Weighted cluster bounds for the spinless t–V model on a chain with four-rings, pentagons and five sites per cell at n = 3/5

Spinless fermions move on an infinite one-dimensional lattice with sites A, B, C, D and E in each cell. Each cell's bonds, with the far end's cell offset in brackets, are of four types:
  α: A–C, B–C
  β: A–E, B–E
  γ: C–D, C–D(1)
  δ: A–B(1)
Coordination numbers are 3 for A and B, 4 for C, and 2 for D and E.

  H = Σ_bonds [−t T_ij + V n_i n_j],

with T_ij = c†_i c_j + h.c. and n_i = c†_i c_i. Here t = 1 and V = 0.5. There are n = 3/5 fermions per site, or 3 per cell, and e is the ground-state energy per site. How well do clusters of 2 to 14 sites bound e from below?

Bounds are rounded outwards (lower ones down, upper ones up), and levels are rounded down unless marked “about”. Unless stated otherwise, gaps and percentages come from the printed numbers.

Single bonds. Sharing each site's terms equally among its bonds writes H − μ Σ n_i, with μ = 3.7, as a sum of two-site operators h.
  α, 2 per cell (1 = A, 2 = C): h = −T_12 + 0.5 n_1 n_2 − (37/30) n_1 − 0.925 n_2. With N = 0 to 2 fermions the lowest levels are 0, −2.0910 and −199/120.
  β, 2 per cell (1 = A, 2 = E): h = −T_12 + 0.5 n_1 n_2 − (37/30) n_1 − 1.85 n_2. The levels are 0, −2.5882 and −31/12.
  γ, 2 per cell (1 = C, 2 = D): h = −T_12 + 0.5 n_1 n_2 − 0.925 n_1 − 1.85 n_2. The levels are 0, −2.4893 and −2.275.
  δ, 1 per cell (1 = A, 2 = B): h = −T_12 + 0.5 n_1 n_2 − (37/30)(n_1 + n_2). The levels are 0, −67/30 and −59/30.
A cell has ⟨Σ n_i⟩ = 3, so e ≥ [2 × (−2.091) + 2 × (−2.5882) + 2 × (−2.4893) − 2.2334 + 3.7 × 3]/5 ≥ −1.0941.

Upper bounds come from trial states. Uncorrelated sites, filled at random, have energy 0.252. A Hartree–Fock state with about equal densities on equivalent sites gives e ≤ −0.4800. Matrix-product states of bond dimension 16, 40 and 100 give e ≤ −0.4796, −0.4829 and −0.4835. A gap is the distance from a lower bound to −0.4835, relative to the energy 0.252 + 0.4835 = 0.7355 gained over the uncorrelated sites.

Anderson's clusters. Averaging a ground state over the lattice's symmetries keeps its energy and gives equivalent terms equal means. The equivalent sites are A ~ B. So if a cluster operator h has the same total coefficient, for each type of term, as one cell of H − μ Σ n_i, then 5e − 3μ = ⟨h⟩, which is at least the lowest level λ of h over all sectors of particle number. Each bound has its own best μ, and a cluster's means refer to a mixture of the lowest states of h with the right density. Several clusters (I, II, …) may share h, and then their λ add. In equal sharing, each of them counts once for every symmetric copy that it has per cell. The table gives the lower bound on e when each total is shared equally, and when the shares are optimized. Sites are named by position, so B1 is site B of cell 1.
row | sites | shape | bonds | largest sector | equal weights | optimized | gap | seconds
(a) | A0 C0 E0; A0 C0 D1; A0 C0 B1 | path; path; path | 1α 1β; 1α 1γ; 1α 1δ | 3 | −0.9943 | −0.8563 | 51% | 0.1
(b) | A0 E0 B1; A0 C0 D1 | path; path | 1β 1δ; 1α 1γ | 3 | −0.8987 | −0.8475 | 49% | <0.1
(c) | A0 C0 E0 D1; A0 C0 B1 D1 | path; path | 1α 1β 1γ; 1α 1γ 1δ | 6 | −0.8484 | −0.7850 | 41% | <0.1
(d) | A0 C0 E0 B1; C0 D0 C1 D1 | star; path | 1α 1β 1δ; 3γ | 6 | −0.7853 | −0.7015 | 30% | <0.1
(e) | A0 C0 E0 B1 D1 | tree | 1α 1β 1γ 1δ | 10 | −0.8341 | −0.7342 | 34% | <0.1
(f) | A0 B0 C0 E0 B1 D1 | 4-ring, two dangling sites | 2α 2β 1γ 1δ | 20 | −0.6663 | −0.6395 | 21% | 0.1
(g) | A0 B0 C0 E0 B1 C1 D1 | 4-ring, 5-ring | 3α 2β 2γ 1δ | 35 | −0.5935 | −0.5637 | 11% | 0.2
(h) | A0 B0 C0 D0 E0 B1 D1 | 4-ring, three dangling sites | 2α 2β 2γ 1δ | 35 | −0.5944 | −0.5727 | 12% | 0.1
(i) | A0 B0 C0 E0 B1 C1 D1 E1 | 4-ring, 5-ring, one dangling site | 3α 3β 2γ 1δ | 70 | −0.5943 | −0.5600 | 10% | 0.2
(j) | A0 A1 B1 C1 D1 E1 B2 D2 | 4-ring, four dangling sites | 2α 2β 2γ 2δ | 70 | −0.6142 | −0.5658 | 11% | 0.1
(k) | A0 B0 C0 E0 A1 B1 C1 D1 E1 | two 4-rings, 5-ring | 4α 4β 2γ 1δ | 126 | −0.5747 | −0.5496 | 9.0% | 0.1
(l) | A0 B0 C0 D0 E0 B1 C1 D1 E1 | 4-ring, 5-ring, two dangling sites | 3α 3β 3γ 1δ | 126 | −0.5867 | −0.5315 | 6.5% | 0.4
(m) | A0 B0 C0 D0 E0 A1 B1 C1 D1 E1 | two 4-rings, 5-ring, one dangling site | 4α 4β 3γ 1δ | 252 | −0.5772 | −0.5218 | 5.2% | 0.6
(n) | A0 B0 C0 E0 A1 B1 C1 D1 E1 B2 C2 D2 | two 4-rings, two 5-rings | 5α 4β 4γ 2δ | 924 | −0.5571 | −0.5160 | 4.4% | 2
(o) | A0 B0 C0 D0 E0 A1 B1 C1 D1 E1 B2 D2 | two 4-rings, 5-ring, three dangling sites | 4α 4β 4γ 2δ | 924 | −0.5507 | −0.5155 | 4.4% | 2
(p) | A0 B0 C0 E0 A1 B1 C1 D1 E1 A2 B2 C2 D2 E2 | three 4-rings, two 5-rings | 6α 6β 4γ 2δ | 3432 | −0.5407 | −0.5075 | 3.3% | 4
(q) | A0 B0 C0 D0 E0 A1 B1 C1 D1 E1 B2 C2 D2 E2 | two 4-rings, two 5-rings, two dangling sites | 5α 5β 5γ 2δ | 3432 | −0.5468 | −0.5047 | 2.9% | 12
With equal weights (e), (i), (j) and (m) each lose to some smaller cluster. Optimized, (l) with 9 sites beats every equal-weight row. At equal size, optimized (l) beats (k), (o) beats (n) and (q) beats (p) despite having fewer bonds.

Number the sites as listed, from 1. Row (a) has bonds α 12, β 13 in I, α 12, γ 23 in II and α 12, δ 13 in III. Its optimized weights, at μ = 2.07, round to
  h on I = −0.69 T_12 − 2 T_13 + 0.42 n_1 n_2 + n_1 n_3 − 2.45 n_1 + 0.04 n_2 − 2.07 n_3.
  h on II = −0.72 T_12 − 2 T_23 + 0.43 n_1 n_2 + n_2 n_3 + 0.04 n_1 − 2.15 n_2 − 2.07 n_3.
  h on III = −0.59 T_12 − T_13 + 0.15 n_1 n_2 + 0.5 n_1 n_3 − 1.04 n_1 − 0.69 n_3 + 0.04 n_2.
With 0, 1, 2, … fermions the lowest levels are about 0.00, −4.329, −4.329, −3.06 on I; 0.00, −4.174, −4.175, −2.75 on II; 0.00, −1.984, −1.988, −1.04 on III. The proved minima give e ≥ [−4.3294 − 4.1755 − 1.9880 + 2.07 × 3]/5 ≥ −0.8566. A separate certificate, not shown, has less rounded coefficients, and its own minima over all particle numbers give −0.8563.

Row (d) has bonds α 12, β 13, δ 14 in I and γ 12 14 34 in II. Its optimized weights, at μ = 1.36, round to
  h on I = −2 T_12 − 2 T_13 − T_14 + n_1 n_2 + n_1 n_3 + 0.5 n_1 n_4 − 2.37 n_1 − 0.35 n_4 − 0.27 n_2 − 1.36 n_3.
  h on II = −0.37 T_12 − 1.1 T_14 − 0.53 T_34 + 0.45 n_1 n_2 + 0.01 n_1 n_4 + 0.54 n_3 n_4 − 0.54 n_1 − 0.55 n_3 − 0.48 n_2 − 0.88 n_4.
The levels are about 0.00, −4.70, −5.053, −5.050, −1.85 on I; 0.00, −1.98, −2.535, −2.536, −1.45 on II. The proved minima give e ≥ [−5.0533 − 2.5361 + 1.36 × 3]/5 ≥ −0.7019. A separate certificate with less rounded coefficients gives −0.7015.

Row (f) has bonds α 13 23, β 14 24, γ 36, δ 15. Its optimized weights, at μ = 2, round to
  h = −1.2 T_13 − 0.8 T_23 − 1.08 T_14 − 0.92 T_24 − 2 T_36 − T_15 + 0.57 n_1 n_3 + 0.43 n_2 n_3 + 0.73 n_1 n_4 + 0.27 n_2 n_4 + n_3 n_6 + 0.5 n_1 n_5 − 2.38 n_1 − 0.65 n_2 − 0.97 n_5 − 2 n_3 − 2 n_6 − 2 n_4.
The levels are about 0.00, −4.69, −7.72, −9.200, −9.195, −8.83, −6.50. The proved minimum gives e ≥ [−9.1999 + 2 × 3]/5 ≥ −0.6400. A separate certificate with less rounded coefficients gives −0.6395.

Row (l) has bonds α 13 23 67, β 15 25 69, γ 34 38 78, δ 16. In its certificate, at μ = 1.56, h is the sum over rows of the coefficient times the average of the operators.
operators | equal share | mean at equal shares (uncertified) | optimized coefficient, rounded
T_ij on α bonds, total −2:
  T_13 | 1/3 | 0.29 | −0.96
  T_23 | 1/3 | 0.30 | −0.7
  T_67 | 1/3 | 0.42 | −0.34
T_ij on β bonds, total −2:
  T_15 | 1/3 | 0.45 | −1.16
  T_25 | 1/3 | 0.72 | −0.61
  T_69 | 1/3 | 0.55 | −0.23
T_ij on γ bonds, total −2:
  T_34 | 1/3 | 0.64 | −0.57
  T_38 | 1/3 | 0.49 | −0.93
  T_78 | 1/3 | 0.66 | −0.5
n_i n_j on α bonds, total 1:
  n_1 n_3 | 1/3 | 0.23 | 0.55
  n_2 n_3 | 1/3 | 0.24 | 0.28
  n_6 n_7 | 1/3 | 0.21 | 0.17
n_i n_j on β bonds, total 1:
  n_1 n_5 | 1/3 | 0.19 | 0.55
  n_2 n_5 | 1/3 | 0.14 | 0.15
  n_6 n_9 | 1/3 | 0.29 | 0.3
n_i n_j on γ bonds, total 1:
  n_3 n_4 | 1/3 | 0.19 | 0.4
  n_3 n_8 | 1/3 | 0.16 | 0.43
  n_7 n_8 | 1/3 | 0.24 | 0.17
n_i on A and B, total −3.12:
  n_1 | 1/3 | 0.67 | −1.61
  n_2 | 1/3 | 0.72 | −0.48
  n_6 | 1/3 | 0.45 | −1.03
n_i on C, total −1.56:
  n_3 | 1/2 | 0.38 | −1.25
  n_7 | 1/2 | 0.60 | −0.31
n_i on D, total −1.56:
  n_4 | 1/2 | 0.78 | −0.53
  n_8 | 1/2 | 0.60 | −1.03
n_i on E, total −1.56:
  n_5 | 1/2 | 0.38 | −1.24
  n_9 | 1/2 | 0.83 | −0.32
The terms that leave no choice add −T_16 + 0.5 n_1 n_6.
The levels are about 0.00, −3.42, −5.31, −6.51, −7.13, −7.336, −7.338, −7.28, −6.42, −4.30. The proved minimum gives e ≥ [−7.3382 + 1.56 × 3]/5 ≥ −0.5317. A separate certificate with less rounded coefficients gives −0.5315. Equal weights let ⟨n_9⟩ exceed ⟨n_5⟩ by 0.45, and the optimum brings both to about 0.66.

Reweighting (l) gains 0.0552, or 53% of its gap at equal weights. By the unrounded bounds of separate runs, reweighting only n_i gives 62% of that gain, only T_ij gives 23% and only n_i n_j gives 13%. Reweighting all but n_i gives 82%, all but T_ij gives 83% and all but n_i n_j gives 99%.

The gap 0.0480 of (l) splits among the terms of H by the difference of their uncertified means:
term | coefficient per site | mean in the bound | in the best trial state | part of the gap
T_ij on α bonds | −0.4 | 0.3343 | 0.3355 | −0.0005
T_ij on β bonds | −0.4 | 0.5464 | 0.4978 | 0.0194
T_ij on γ bonds | −0.4 | 0.5777 | 0.5350 | 0.0171
T_ij on δ bonds | −0.2 | 0.6387 | 0.5994 | 0.0079
n_i n_j on α bonds | 0.2 | 0.2433 | 0.2364 | −0.0014
n_i n_j on β bonds | 0.2 | 0.2934 | 0.3088 | 0.0031
n_i n_j on γ bonds | 0.2 | 0.2507 | 0.2586 | 0.0016
n_i n_j on δ bonds | 0.1 | 0.2222 | 0.2288 | 0.0007
These approximate parts add up to 0.0479.

Result: −0.5047 ≤ e ≤ −0.4835, a gap of 2.9%. The lower bound comes from row (q), by a separate certificate that is not shown.